From DQG towards DQG+T1+T2, one inequality at a time: triplet BeC, (4e, 6o)

The bond length is set to 1.68 Å. H is the Coulomb Hamiltonian of 4 electrons in the 6 natural orbitals of a ³A₂ CASSCF/def2-TZVP solution, with 3 inner orbitals (3 a₁) kept full. This finite model is defined by its integrals in double precision, and its lower bounds say nothing about the continuum.

Orbitals (C2v labels; main atomic weights):
1 (a₁): σ; Be 2s 41%, C 2p 36%
2 (b₁), 3 (b₂): C 2pπ
4 (a₁): mixed σ; C 2p 46%, Be 2s 30%
5 (b₁), 6 (b₂): Be 2pπ

The determinant Φ with occupations |211000⟩ and unpaired spins up lies at −52.2467 hartree. E is H's lowest triplet eigenvalue, in millihartree (mEh) from there, and −E will be called the correlation energy. Starting from the DQG lower bound, how much does each short violated inequality of type T1 or T2 buy?

Energy bounds are rounded outwards (lower ones down, upper ones up). The gaps and percentages that follow come from the printed numbers.

⟨H⟩ is linear in the one- and two-electron density matrices (the moments), so its minimum under conditions that every state obeys is a lower bound, here certified in interval arithmetic. The minimizing moments are called the optimum. With annihilators a, occupations n = a†a and their total N, ⟨B†B⟩ ≥ 0 for any linear combination B of monomials aa (D), a†a† (Q) or a†a (G). For aaa (T1) or a†aa (T2), the three-electron terms cancel in ⟨B†B + BB†⟩ ≥ 0. With S_z = S = 1, the sum rules are ⟨X(N↑ − 3)⟩ = ⟨X(N↓ − 1)⟩ = ⟨XS₊⟩ = 0 for X = 1 or a†a.

Full CI (28 ³A₂ functions) gives a state Ψ with the leading weights |211000⟩ 0.674, |011200⟩ 0.154, |111100⟩ 0.150, |101110⟩ 0.0065, |110101⟩ 0.0065, |200011⟩ 0.0022 and occupations 1.518, 0.989, 0.989, 0.476, 0.014, 0.014. Ψ proves E ≤ −110.0601 and is numerically exact, so a lower bound's gap to that is its own slack. DQG gives E ≥ −112.40, a gap of 2.1% of the correlation energy, and DQG+T1+T2 gives E ≥ −110.0681 (0.0073%, in 0.7 s). Each step below finds a few monomials that expose a violation in the last optimum, imposes the condition on all their combinations (a small block of its matrix), and minimizes again. Progress is given as a share of the way from DQG to DQG+T1+T2. Moments are uncertified, and those of the DQG optimum include the occupations 1.517, 0.985, 0.985, 0.476, 0.018, 0.018.

Step 1. The optimum violates T2 on orbitals 3 [C 2pπ] and 5, 6 [Be 2pπ]. For B = a†₅↑a₆↑a₃↑ (braces are anticommutators), {B†, B} = n₃↑(1−n₅↑)n₆↑ + (1−n₃↑)n₅↑(1−n₆↑) = n₅↑ − n₃↑n₅↑ + n₃↑n₆↑ − n₅↑n₆↑ has the mean 0.0017 in Ψ, but −0.0018 in that optimum. Then E ≥ −112.33, up by 0.07, and 3.0% of the way.

Step 2. The optimum violates T1 on orbitals 1 [σ], 3 [C 2pπ] and 6 [Be 2pπ]. For B = a₆↑a₃↑a₁↑, {B†, B} = n₁↑n₃↑n₆↑ + (1−n₁↑)(1−n₃↑)(1−n₆↑) = 1 − n₁↑ − n₃↑ − n₆↑ + n₁↑n₃↑ + n₁↑n₆↑ + n₃↑n₆↑ has the rounded mean 0.0000 in Ψ, but −0.0014 in that optimum. Then E ≥ −112.33, with no visible gain.

Step 3. The optimum violates T1 on orbitals 1 [σ], 2 [C 2pπ] and 5 [Be 2pπ]. For B = a₅↑a₂↑a₁↑, {B†, B} = n₁↑n₂↑n₅↑ + (1−n₁↑)(1−n₂↑)(1−n₅↑) = 1 − n₁↑ − n₂↑ − n₅↑ + n₁↑n₂↑ + n₁↑n₅↑ + n₂↑n₅↑ has the rounded mean 0.0000 in Ψ, but −0.0020 in that optimum. Then E ≥ −112.24, up by 0.09, and 6.9% of the way.

Step 4. The optimum violates T2 on orbitals 1 [σ], 2 [C 2pπ], 4 [mixed σ] and 5 [Be 2pπ]. Take B₁ = a†₁↓a₅↑a₄↑ and B₂ = a†₅↓a₅↑a₂↑.
rounded mean of | Ψ | after step 3
{B₁†, B₁} = (1−n₁↓)n₄↑n₅↑ + n₁↓(1−n₄↑)(1−n₅↑) = n₁↓ − n₁↓n₄↑ − n₁↓n₅↑ + n₄↑n₅↑ | 0.6764 | 0.6766
{B₂†, B₂} = n₂↑n₅↑(1−n₅↓) + (1−n₂↑)(1−n₅↑)n₅↓ | 0.0014 | −0.0003
{B₁†, B₂} = [n₅↑ + (1−n₅↑)]a†₄↑a†₅↓a₂↑a₁↓ = a†₄↑a†₅↓a₂↑a₁↓ | −0.0280 | −0.0254
The last column's −0.0003 for B₂ is already impossible, and the cross term makes it worse. For B = B₁ + 16B₂, ⟨B†B + BB†⟩ = 0.6766 − 256×0.0003 − 32×0.0254 = −0.2130, against 0.1388 in Ψ. Then E ≥ −112.20, up by 0.04, and 8.6% of the way.

Step 5. The optimum violates T1 on orbitals 2, 3 [C 2pπ] and 5, 6 [Be 2pπ]. Take B₁ = a₆↑a₅↑a₃↓ and B₂ = a₃↓a₃↑a₂↑.
rounded mean of | Ψ | after step 4
{B₁†, B₁} = n₃↓n₅↑n₆↑ + (1−n₃↓)(1−n₅↑)(1−n₆↑) = 1 − n₃↓ − n₅↑ − n₆↑ + n₃↓n₅↑ + n₃↓n₆↑ + n₅↑n₆↑ | 0.9428 | 0.9401
{B₂†, B₂} = n₂↑n₃↑n₃↓ + (1−n₂↑)(1−n₃↑)(1−n₃↓) | 0.0040 | 0.0059
{B₁†, B₂} = [n₃↓ + (1−n₃↓)]a†₅↑a†₆↑a₃↑a₂↑ = a†₅↑a†₆↑a₃↑a₂↑ | 0.0563 | 0.0794
In the last column the cross term's size exceeds the Cauchy–Schwarz limit √(0.9401×0.0059) = 0.0745. For B = B₁ − 10B₂, ⟨B†B + BB†⟩ = 0.9401 + 100×0.0059 − 20×0.0794 = −0.0579, against 0.2168 in Ψ. Then E ≥ −112.19, up by 0.01, and 9.0% of the way.

Step 6. The optimum violates T1 on orbitals 2, 3 [C 2pπ] and 5, 6 [Be 2pπ]. Take B₁ = a₆↑a₅↑a₂↓ and B₂ = a₃↑a₂↓a₂↑.
rounded mean of | Ψ | after step 5
{B₁†, B₁} = n₂↓n₅↑n₆↑ + (1−n₂↓)(1−n₅↑)(1−n₆↑) = 1 − n₂↓ − n₅↑ − n₆↑ + n₂↓n₅↑ + n₂↓n₆↑ + n₅↑n₆↑ | 0.9428 | 0.9395
{B₂†, B₂} = n₂↑n₂↓n₃↑ + (1−n₂↑)(1−n₂↓)(1−n₃↑) | 0.0040 | 0.0055
{B₁†, B₂} = −[n₂↓ + (1−n₂↓)]a†₅↑a†₆↑a₃↑a₂↑ = −a†₅↑a†₆↑a₃↑a₂↑ | −0.0563 | −0.0793
In the last column the cross term's size exceeds the Cauchy–Schwarz limit √(0.9395×0.0055) = 0.0719. For B = B₁ + 10B₂, ⟨B†B + BB†⟩ = 0.9395 + 100×0.0055 − 20×0.0793 = −0.0965, against 0.2168 in Ψ. Then E ≥ −112.18, up by 0.01, and 9.4% of the way.

Step 7. The optimum violates T2 on orbitals 2, 3 [C 2pπ] and 5, 6 [Be 2pπ]. Take B₁ = a†₆↓a₅↑a₃↑, B₂ = a†₆↓a₆↑a₂↑ and B₃ = a†₅↓a₆↑a₃↑.
rounded mean of | Ψ | after step 6
{B₁†, B₁} = n₃↑n₅↑(1−n₆↓) + (1−n₃↑)(1−n₅↑)n₆↓ = n₆↓ + n₃↑n₅↑ − n₃↑n₆↓ − n₅↑n₆↓ | 0.0090 | 0.0078
{B₂†, B₂} = n₂↑n₆↑(1−n₆↓) + (1−n₂↑)(1−n₆↑)n₆↓ | 0.0065 | 0.0075
{B₃†, B₃} = n₃↑(1−n₅↓)n₆↑ + (1−n₃↑)n₅↓(1−n₆↑) | 0.0016 | 0.0002
{B₁†, B₂} = [(1−n₆↓) + n₆↓]a†₃↑a†₅↑a₆↑a₂↑ = a†₃↑a†₅↑a₆↑a₂↑ | 0.0063 | 0.0078
{B₁†, B₃} = −[n₃↑ + (1−n₃↑)]a†₅↑a†₅↓a₆↓a₆↑ = −a†₅↑a†₅↓a₆↓a₆↑ | −0.0015 | −0.0013
{B₂†, B₃} = −[n₆↑ + (1−n₆↑)]a†₂↑a†₅↓a₆↓a₃↑ = −a†₂↑a†₅↓a₆↓a₃↑ | 0.0000 | 0.0007
For B = B₁ − B₂ + B₃, the last column gives ⟨B†B + BB†⟩ = 0.0078 + 0.0075 + 0.0002 − 2×0.0078 − 2×0.0013 − 2×0.0007 = −0.0041, against 0.0015 in Ψ. Then E ≥ −112.04, up by 0.14, and 15% of the way.

Step 8. The optimum violates T2 on orbitals 1 [σ], 3 [C 2pπ], 4 [mixed σ] and 5, 6 [Be 2pπ]. Take B₁ = a†₁↓a₅↑a₄↑, B₂ = a†₄↓a₅↑a₁↑, B₃ = a†₃↓a₆↑a₅↑ and B₄ = a†₄↓a₅↑a₄↑.
rounded mean of | Ψ | after step 7
{B₁†, B₁} = (1−n₁↓)n₄↑n₅↑ + n₁↓(1−n₄↑)(1−n₅↑) = n₁↓ − n₁↓n₄↑ − n₁↓n₅↑ + n₄↑n₅↑ | 0.6764 | 0.6779
{B₂†, B₂} = n₁↑(1−n₄↓)n₅↑ + (1−n₁↑)n₄↓(1−n₅↑) | 0.1572 | 0.1604
{B₃†, B₃} = (1−n₃↓)n₅↑n₆↑ + n₃↓(1−n₅↑)(1−n₆↑) | 0.0412 | 0.0439
{B₄†, B₄} = n₄↑(1−n₄↓)n₅↑ + (1−n₄↑)n₄↓(1−n₅↑) | 0.0471 | 0.0437
{B₁†, B₂} = −[n₅↑ + (1−n₅↑)]a†₄↑a†₄↓a₁↓a₁↑ = −a†₄↑a†₄↓a₁↓a₁↑ | 0.3228 | 0.3256
{B₁†, B₃} = [n₅↑ + (1−n₅↑)]a†₃↓a†₄↑a₆↑a₁↓ = a†₃↓a†₄↑a₆↑a₁↓ | 0.0042 | 0.0033
{B₁†, B₄} = −[n₄↑n₅↑ − (1−n₄↑)(1−n₅↑)]a†₄↓a₁↓ = (1 − n₄↑ − n₅↑)a†₄↓a₁↓ | 0.1661 | 0.1621
{B₂†, B₃} = −[n₅↑ + (1−n₅↑)]a†₁↑a†₃↓a₆↑a₄↓ = −a†₁↑a†₃↓a₆↑a₄↓ | −0.0041 | −0.0028
{B₂†, B₄} = [(1−n₄↓)n₅↑ − n₄↓(1−n₅↑)]a†₁↑a₄↑ = −(n₄↓ − n₅↑)a†₁↑a₄↑ | 0.0799 | 0.0741
{B₃†, B₄} = [n₅↑ + (1−n₅↑)]a†₄↓a†₆↑a₄↑a₃↓ = a†₄↓a†₆↑a₄↑a₃↓ | −0.0123 | −0.0124
For B = 3B₁ − 4B₂ − 2B₃ − 5B₄, the last column gives ⟨B†B + BB†⟩ = 9×0.6779 + 16×0.1604 + 4×0.0439 + 25×0.0437 − 24×0.3256 − 12×0.0033 − 30×0.1621 − 16×0.0028 + 40×0.0741 − 20×0.0124 = −0.1102, against 0.0489 in Ψ. Then E ≥ −112.01, up by 0.03, and 17% of the way.

Some later steps, taken in the same way:
step | type | the block's lowest eigenvalue | E ≥ | of the way | gap over −E
10 | T2 | −0.00086 | −111.97 | 18% | 1.7%
15 | T1 | −0.00036 | −111.91 | 21% | 1.7%
20 | T1 | −0.00068 | −111.83 | 24% | 1.6%
30 | T2 | −0.00016 | −111.79 | 26% | 1.6%
40 | T1 | −0.000088 | −111.75 | 28% | 1.5%

At step 10, withdrawing the block of step 1, 2, 3, 4, 5, 6, 7 or 8 would cost under 0.01, 0.05, 0.05, 0.10, 0.05, 0.05, 0.04 or 0.04 mEh. After step 40, the whole matrices still have an eigenvalue of −0.0024 in T1 and −0.0049 in T2.